Casimir inequalities for a spin-(½, 3/2, ½) Heisenberg strip with three sites, two triangles and two squares per cell

Each cell n ∈ ℤ has spins aₙ, bₙ and cₙ of lengths ½, 3/2 and ½ (ħ = 1), and

H = Σₙ [aₙ·bₙ + aₙ·cₙ + aₙ·bₙ₊₁ + bₙ·cₙ + bₙ·aₙ₊₁ + cₙ·aₙ₊₁].

Bound the ground-state energy per cell, e, in exact rationals by adding angular momenta.

Bounds and percentage ranges are rounded outwards (lower ends down, upper ends up), but a fraction's decimal after ≈ is rounded to the nearest. The gap and percentages come from the printed bounds.

Averaged over n, let x = ⟨aₙ·bₙ⟩, y = ⟨aₙ·cₙ⟩, z = ⟨aₙ·bₙ₊₁⟩, u = ⟨bₙ·cₙ⟩, v = ⟨bₙ·aₙ₊₁⟩ and w = ⟨cₙ·aₙ₊₁⟩, so that e = x + y + z + u + v + w. A block here is two groups of spins, with one coupling inside each and one between them. The pairs in a group of total length A add up to [A(A + 1) − Σs(s + 1)]/2, and groups of lengths A ≥ B have a scalar product in [−B(A + 1), AB]. A block's lowest level is a linear inequality on the means, and a linear program combines these.

Single bonds give x ≥ −5/4, y ≥ −3/4, z ≥ −5/4, u ≥ −5/4, v ≥ −5/4 and w ≥ −3/4, so e ≥ −5/4 − 3/4 − 5/4 − 5/4 − 5/4 − 3/4 = −13/2 = −6.5.

Blocks of three spins:
- With a₁ + c₁ of length 0 or 1, 2 b₁·(a₁ + c₁) + 5 a₁·c₁ is at least 0 − 15/4 = −15/4 or −5 + 5/4 = −15/4, so 2x + 5y + 2u ≥ −15/4 (the last optimum had −35/4).
- With a₁ + b₁ of length 1 or 2, 4 c₁·(a₁ + b₁) + a₁·b₁ is at least −4 − 5/4 = −21/4 or −6 + 3/4 = −21/4, so x + 4y + 4u ≥ −21/4 (was −37/4).
- a₁·(b₁ + b₂) ≥ −½×(3 + 1), so x + z ≥ −2 (was −5/2).
- a₂·(b₁ + b₂) ≥ −½×(3 + 1), so x + v ≥ −2 (was −5/2).
- a₂·(b₁ + b₃) ≥ −½×(3 + 1), so z + v ≥ −2 (was −5/2).
- With c₁ + a₂ of length 0 or 1, 2 b₁·(c₁ + a₂) + 5 c₁·a₂ is at least 0 − 15/4 = −15/4 or −5 + 5/4 = −15/4, so 2u + 2v + 5w ≥ −15/4 (was −35/4).
Then e = (2/15)(2x + 5y + 2u) + (1/12)(x + 4y + 4u) + (21/40)(x + z) + (1/8)(x + v) + (19/40)(z + v) + (1/5)(2u + 2v + 5w) ≥ −1/2 − 7/16 − 21/20 − 1/4 − 19/20 − 3/4 = −63/16 = −3.9375. An optimal point is x = −1, y = 1/8, z = −1, u = −19/16, v = −1, w = 1/8.

Blocks of four spins:
- a₂·(b₁ + b₂ + b₃) ≥ −½×(9/2 + 1), so x + z + v ≥ −11/4 (was −3).
Then e = (2/15)(2x + 5y + 2u) + (1/12)(x + 4y + 4u) + (2/5)(x + z) + (1/4)(x + z + v) + (7/20)(z + v) + (1/5)(2u + 2v + 5w) ≥ −1/2 − 7/16 − 4/5 − 11/16 − 7/10 − 3/4 = −31/8 = −3.875. An optimal point is x = −3/4, y = 0, z = −5/4, u = −9/8, v = −3/4, w = 0. Such blocks of five or six gain nothing in x, y, z, u, v and w alone.

Bring in the uncoupled p = ⟨cₙ·bₙ₊₁⟩ and q = ⟨bₙ·bₙ₊₁⟩, which must cancel in the end:
- With b₁ + c₁ + b₂ of length ½, 3/2, 5/2 or 7/2, 7 a₁·(b₁ + c₁ + b₂) + b₁·c₁ + b₁·b₂ + c₁·b₂ is at least −21/4 − 15/4 = −9, −35/4 − 9/4 = −11, −49/4 + 1/4 = −12 or −63/4 + 15/4 = −12, so 7x + 7y + 7z + u + p + q ≥ −12.
- With b₁ + c₁ of length 1 or 2, −4 b₂·(b₁ + c₁) + 3 b₁·c₁ is at least −6 − 15/4 = −39/4 or −12 + 9/4 = −39/4, so 3u − 4p − 4q ≥ −39/4.
Then e = (2/35)(7x + 7y + 7z + u + p + q) + (1/30)(2x + 5y + 2u) + (13/120)(x + 4y + 4u) + (17/40)(x + z + v) + (7/40)(z + v) + (1/5)(2u + 2v + 5w) + (1/70)(3u − 4p − 4q) ≥ −24/35 − 1/8 − 91/160 − 187/160 − 7/20 − 3/4 − 39/280 = −303/80 = −3.7875. An optimal point is x = −3/4, y = 0, z = −33/32, u = −9/8, v = −31/32, w = 7/80, p = −3/32, q = 27/16.

Bring in the uncoupled r = ⟨cₙ·bₙ₊₂⟩ and t = ⟨bₙ·bₙ₊₂⟩, which must cancel in the end:
- With a₁ + c₁ of length 0 or 1, (a₁ + c₁)·(b₁ + b₂) + 4 a₁·c₁ is at least 0 − 3 = −3 or −4 + 1 = −3, so x + 4y + z + u + p ≥ −3.
- With a₁ + b₁ + b₂ of length ½, 3/2, 5/2 or 7/2, 7 c₁·(a₁ + b₁ + b₂) + a₁·b₁ + a₁·b₂ + b₁·b₂ is at least −21/4 − 15/4 = −9, −35/4 − 9/4 = −11, −49/4 + 1/4 = −12 or −63/4 + 15/4 = −12, so x + 7y + z + 7u + 7p + q ≥ −12.
- With b₁ + c₁ + b₂ + b₃ of length 0, 1, 2, 3, 4 or 5, 8 a₂·(b₁ + c₁ + b₂ + b₃) + b₁·c₁ + b₁·b₂ + b₁·b₃ + c₁·b₂ + c₁·b₃ + b₂·b₃ is at least −6, −13, −15, −16, −16 or −15, so 8x + 8z + u + 8v + 8w + p + 2q + r + t ≥ −16.
- With b₁ + c₁ + a₂ of length ½, 3/2 or 5/2, −b₂·(b₁ + c₁ + a₂) + b₁·c₁ + b₁·a₂ + c₁·a₂ is at least −3/4 − 9/4 = −3, −9/4 − 3/4 = −3 or −15/4 + 7/4 = −2, so −x + u + v + w − p − q ≥ −3.
- With b₁ + b₂ of length 0, 1, 2 or 3, 6 a₂·(b₁ + b₂) + b₁·b₂ is at least 0 − 15/4 = −15/4, −6 − 11/4 = −35/4, −9 − 3/4 = −39/4 or −12 + 9/4 = −39/4, so 6x + 6v + q ≥ −39/4.
- With b₁ + c₁ and b₂ + b₃ of lengths (1, 0), (1, 1), (1, 2), (1, 3), (2, 0), (2, 1), (2, 2) or (2, 3), −6 (b₁ + c₁)·(b₂ + b₃) + 9 b₁·c₁ + 2 b₂·b₃ is at least −75/4, −91/4, −99/4, −99/4, −3/4, −43/4, −75/4 or −99/4, so 9u − 6p − 4q − 6r − 6t ≥ −99/4.
Then e = (7850/56559)(x + 4y + z + u + p) + (61/56559)(x + 7y + z + 7u + 7p + q) + (2061/18853)(x + 4y + 4u) + (2027/18853)(8x + 8z + u + 8v + 8w + p + 2q + r + t) + (2277/18853)(−x + u + v + w − p − q) + (36/18853)(6x + 6v + q) + (72/18853)(2u + 2v + 5w) + (241/37706)(3u − 4p − 4q) + (2027/113118)(9u − 6p − 4q − 6r − 6t) ≥ −7850/18853 − 244/18853 − 43281/75412 − 32432/18853 − 6831/18853 − 351/18853 − 270/18853 − 9399/150824 − 66891/150824 = −136669/37706 ≈ −3.6246.

All two-group blocks of up to six among nine consecutive spins (ordered a₁, b₁, c₁, a₂, …), with 24 unknowns, give e ≥ −7/2 = −3.5 from 5 inequalities, a separate certificate that is not printed. The uncoupled p, q, r and t were picked with hindsight, by trying subsets of the means in this program's certificate.

From above, take products of blocks in which two groups at full length are coupled to their least total spin. The projection theorem gives the moments, and a bond between blocks has their product. Periods of 1, 2 and 3 cells were searched.
- Single spins, repeated every cell: point a₁, c₁ up and b₁ down. Then x = −3/4, y = 1/4, z = −3/4, u = −3/4, v = −3/4 and w = 1/4, so e ≤ −5/2 = −2.5.
- Pairs, repeated every cell: couple b₁ with c₁ to total spin 1, pointing down, so that ⟨b₁·c₁⟩ = −5/4, ⟨bᶻ₁⟩ = −5/4 and ⟨cᶻ₁⟩ = 1/4; point a₁ up. Then x = −5/8, y = 1/8, z = −5/8, u = −5/4, v = −5/8 and w = 1/8, so e ≤ −23/8 = −2.875.
- Up to four spins: nothing lower was found.

Numerically, locally translation-invariant density matrices on 9 spins certify e ≥ −3.439 (3 s for the best cluster tried), and a matrix-product state of bond dimension 32 certifies e ≤ −3.380 (0.7 s). The gap between the rational bounds −7/2 (from all two-group blocks) and −23/8 is 0.625, about 18% of |e| ≈ 3.380. By the numerical bounds, the rational lower bound's own error is 9 to 20% of that gap.

The matrix-product state has x = −0.829, y = 0.185, z = −0.891, u = −1.230, v = −0.784, w = 0.169, p = −0.375, q = 1.648, r = −0.348 and t = 1.528 (uncertified). Its excess over −136669/37706 is the sum of each inequality's slack times its multiplier:

inequality | slack | multiplier | product
x + 4y + z + u + p ≥ −3 | 0.415 | 7850/56559 | 0.058
x + 7y + z + 7u + 7p + q ≥ −12 | 1.988 | 61/56559 | 0.002
x + 4y + 4u ≥ −21/4 | 0.241 | 2061/18853 | 0.026
8x + 8z + u + 8v + 8w + p + 2q + r + t ≥ −16 | 0.191 | 2027/18853 | 0.021
−x + u + v + w − p − q ≥ −3 | 0.711 | 2277/18853 | 0.086
6x + 6v + q ≥ −39/4 | 1.720 | 36/18853 | 0.003
2u + 2v + 5w ≥ −15/4 | 0.567 | 72/18853 | 0.002
3u − 4p − 4q ≥ −39/4 | 0.968 | 241/37706 | 0.006
9u − 6p − 4q − 6r − 6t ≥ −99/4 | 2.258 | 2027/113118 | 0.040

These products, from the rounded means, add up to 0.244.

With coupling J on the w bonds, e = x + y + z + u + v + Jw. Keep to coupled pairs. Other blocks then matter too:
- a₁·(c₁ + b₂) ≥ −½×(2 + 1), so y + z ≥ −3/2.
- a₂·(c₁ + b₂ + c₂ + b₃) ≥ −½×(4 + 1), so x + y + z + w ≥ −5/2.
- a₂·(c₁ + b₂ + b₃) ≥ −½×(7/2 + 1), so x + z + w ≥ −9/4.
- a₂·(c₁ + c₂ + b₃) ≥ −½×(5/2 + 1), so y + z + w ≥ −7/4.
- c₁·(a₁ + a₂) ≥ −½×(1 + 1), so y + w ≥ −1.

J | optimal x, y, z, u, v, w | e ≥
0 to 3/2 | −3/4, 0, −5/4, −9/8, −3/4, 0 | −31/8
3/2 to 7/2 | −3/4, −1/4, −5/4, −1/2, −3/4, −1/4 | −7/2 − (1/4)J
7/2 to 4 | −3/4, −1/4, −3/4, −1/2, 1/2, −3/4 | −7/4 − (3/4)J